Moment hierarchy for the spin-1/2 Heisenberg model on a modulated face-centred cubic lattice, J = (1, 0.5, 0.6, 0.6)

Spins 1/2 sit on an infinite face-centred cubic lattice with a periodic pattern of couplings. Its 3D cell has three sites (A1, A2, B), and A1(1,0,0) is A1 shifted by (1,0,0) cells. Each cell's 18 bonds form four symmetry classes:
class 1, J₁ = 1: A1–A1(1,0,0), A1–A1(0,1,0), A2–A2(1,0,0), A2–A2(0,1,0) (making sheets)
class 2, J₂ = 0.5: A1–B, A1–B(1,0,0), A1–B(0,1,0), A1–B(1,1,0), A2–B, A2–B(1,0,0), A2–B(0,1,0), A2–B(1,1,0) (making sheets)
class 3, J₃ = 0.6: A1–A2(0,0,1), A1–A2(1,0,1), A1–A2(0,1,1), A1–A2(1,1,1) (making sheets)
class 4, J₄ = 0.6: B–B(1,0,0), B–B(0,1,0) (making sheets)
H = Σ J Sᵢ·Sⱼ counts each bond once, with ħ = 1. Bound the ground-state energy per site, e.

Bounds and proved ranges are rounded outwards (lower ends down, upper ends up), and a tiny safety margin can shift even round values. Gaps and percentages come from the printed numbers.

Let c₁, c₂, c₃, c₄ be the means of ⟨S·S⟩ over each class. Then e = (4/3)c₁ + (4/3)c₂ + 0.8 c₃ + 0.4 c₄. Adding angular momenta shows c₁ + 2c₃ ≥ −3/4 on a triangle (A1, A1(0,−1,0), A2(0,0,1)), 4c₁ + 4c₂ ≥ −2 on a square pyramid (B, A1, A1(−1,−1,0), A1(−1,0,0), A1(0,−1,0)) and 4c₂ + 4c₄ ≥ −2 on a square pyramid (A1, B, B(1,1,0), B(1,0,0), B(0,1,0)). Multiplying by 0.4, 7/30 and 0.1 and summing gives e ≥ −0.9667.

Any state bounds e from above. These repeat a unit along the given cell vectors, perhaps with commuting or disjoint gates on top, so that interval arithmetic can evaluate them on the infinite lattice.
optimized unit | repeated by | e ≤
six unentangled spins | (1,1,0) (1,−1,0) (0,1,1) | −0.4333
six spins with 36 commuting gates exp(−iθSᶻSᶻ), one a bond, in local axes | (1,1,0) (1,−1,0) (0,1,1) | −0.5635
one 16-site and one 8-site cluster | (2,2,0) (2,−2,0) (1,0,1) | −0.5280
one 16-site and one 8-site cluster joined by six 4-site gates | (2,2,0) (2,−2,0) (1,0,1) | −0.5751

The matrix ⟨P†Q⟩ over any list of operators is positive semidefinite in every state. A ground state averaged over symmetries keeps its energy, so entries can be equated under translations and 16 point operations, and many vanish or coincide by spin symmetries and time reversal. Optimizing over the remaining entries, or moments, is a semidefinite program, whose dual certificate is verified in interval arithmetic. Lists are centred on A1 and B, with 1 included, and reach is the sum of an operator's sites' distances from the centre, in bonds. For example, with A1, A1(1,0,0), B as sites 0 to 2, the matrix's real part, summed over components, includes
P \ Q | S₀ | S₁ | S₂ | iS₀×S₁ | iS₀×S₂
S₀ | 3/4 | c₁ | c₂ | −c₁ | −c₂
S₁ | c₁ | 3/4 | ⟨S₁·S₂⟩ | c₁ | 0
S₂ | c₂ | ⟨S₁·S₂⟩ | 3/4 | 0 | c₂
iS₀×S₁ | −c₁ | c₁ | 0 | 3/8 − (1/2)c₁ | (1/2)⟨S₁·S₂⟩
iS₀×S₂ | −c₂ | 0 | c₂ | (1/2)⟨S₁·S₂⟩ | 3/8 − (1/2)c₂

rung | operators added (how many at each centre) | moments | e ≥ | relative gap to −0.5751 | uncertified c₁, c₂, c₃, c₄ | seconds
1 | Sᵢ to reach 1 (13+13) | 16 | −1.3001 | 126% | −0.75, 0.00, 0.00, −0.75 | <0.1
2 | Sᵢ·Sⱼ on bonds to reach 3 (120+120) | 404 | −0.9041 | 57% | −0.47, −0.04, −0.04, −0.47 | 0.4
3 | Sᵢ×Sⱼ on bonds to reach 2 (36+36) | 532 | −0.7486 | 30% | −0.36, −0.06, −0.06, −0.36 | 0.5
4 | rank-2 SᵢSⱼ on bonds to reach 3 (120+120) | 1149 | −0.7486 | 30% | −0.36, −0.06, −0.06, −0.36 | 2
5 | three-spin products to reach 2 (264+264) | 1373 | −0.6780 | 18% | −0.35, −0.03, −0.03, −0.35 | 4
6 | Sᵢ to reach 2 (55+55); Sᵢ·Sⱼ on bonds to reach 5 (444+444); Sᵢ×Sⱼ on bonds to reach 4 (216+216); rank-2 SᵢSⱼ on bonds to reach 4 (216+216) | 4361 | −0.6516 | 13% | −0.34, −0.03, −0.03, −0.34 | 59
Rank 2 is the symmetric traceless part of the tensor product. Three-spin products live on connected triples, as Sᵢ(Sⱼ·Sₖ) and Sᵢ·(Sⱼ×Sₖ). The levels of a four-arm star require 4c₁ ≥ −1.5, but rungs 1 and 2 have −3.00 and −1.88. Rung 3 has −1.44.

Starting from rung 5's −0.6780, each group of operators is either dropped or extended by one shell, and the extensions' gains were used to choose rung 6:
operators | e ≥ if dropped | next reach (how many) | moments | e ≥ if extended
Sᵢ | −0.6790 | 2 (55+55) | 2306 | −0.6720
Sᵢ·Sⱼ on bonds | −0.6824 | 4 (216+216) | 1749 | −0.6757
Sᵢ×Sⱼ on bonds | −0.6794 | 3 (120+120) | 1373 | −0.6701
rank-2 SᵢSⱼ on bonds | −0.6780 | 4 (216+216) | 2490 | −0.6780
three-spin products | −0.7486 | not run | – | –
Dropping three-spin products costs most, 0.0706 or 69% of that rung's gap. Of the extensions that were run, that of Sᵢ×Sⱼ on bonds gains most, 0.0079 or 7.7% of that rung's gap. Adding Sᵢ·Sⱼ on bonds gained 0.396 at first, but only 0.0044 of that is lost by dropping them now.

Rung 6 raises the −0.9667 worked out above to −0.6516, with a separate certificate that isn't printed. So −0.6516 ≤ e ≤ −0.5751, which is 0.1418 to 0.2183 below the unentangled state's −0.4333. Diagonalizing 18 sites with periods (2,2,0) (2,−1,0) (1,0,1) gives an uncertified −0.5144, which the upper bound rules out for the infinite lattice. Minimizing and maximizing a mean under rung 5 and e ≤ −0.5751 bounds it too.
symmetry-averaged mean | rung 6, uncertified | best trial state | proved range
c₁ | −0.342 | −0.327 | −0.376 to −0.145
c₂ | −0.029 | 0.000 | −0.165 to 0.037
c₃ | −0.027 | −0.009 | not run
c₄ | −0.340 | −0.330 | −0.376 to 0.018
S·S on A1–A2 (2 steps) | 0.014 | not run | ≥ −0.552
S·S on A1–A1(1,1,0) (2 steps) | 0.232 | not run | ≥ −0.075
S·S on A1–A1(0,0,1) (3 steps) | −0.017 | not run | not run
S·S on A1–B(−1,−1,0) (3 steps) | −0.032 | not run | not run

At other values of the spin S, rung 5 and a state with commuting gates, its repeating unit and angles chosen afresh for each row, give these bounds, beside the rung's uncertified means, all divided by S²:
S | e/S² ≥ | e/S² ≤ | relative gap | c₁ | c₂ | c₃ | c₄ | S·S on A1–A2
1 | −2.2403 | −1.9837 | 13% | −1.20 | −0.08 | −0.08 | −1.19 | 0.11
3/2 | −2.0714 | −1.8979 | 9.1% | −1.13 | −0.05 | −0.05 | −1.13 | 0.10
2 | −1.9867 | −1.8558 | 7.1% | −1.10 | −0.04 | −0.04 | −1.09 | 0.12
5/2 | −1.9360 | −1.8309 | 5.7% | −1.08 | −0.03 | −0.03 | −1.08 | 0.15
3 | −1.9021 | −1.8144 | 4.8% | −1.06 | −0.03 | −0.03 | −1.06 | 0.18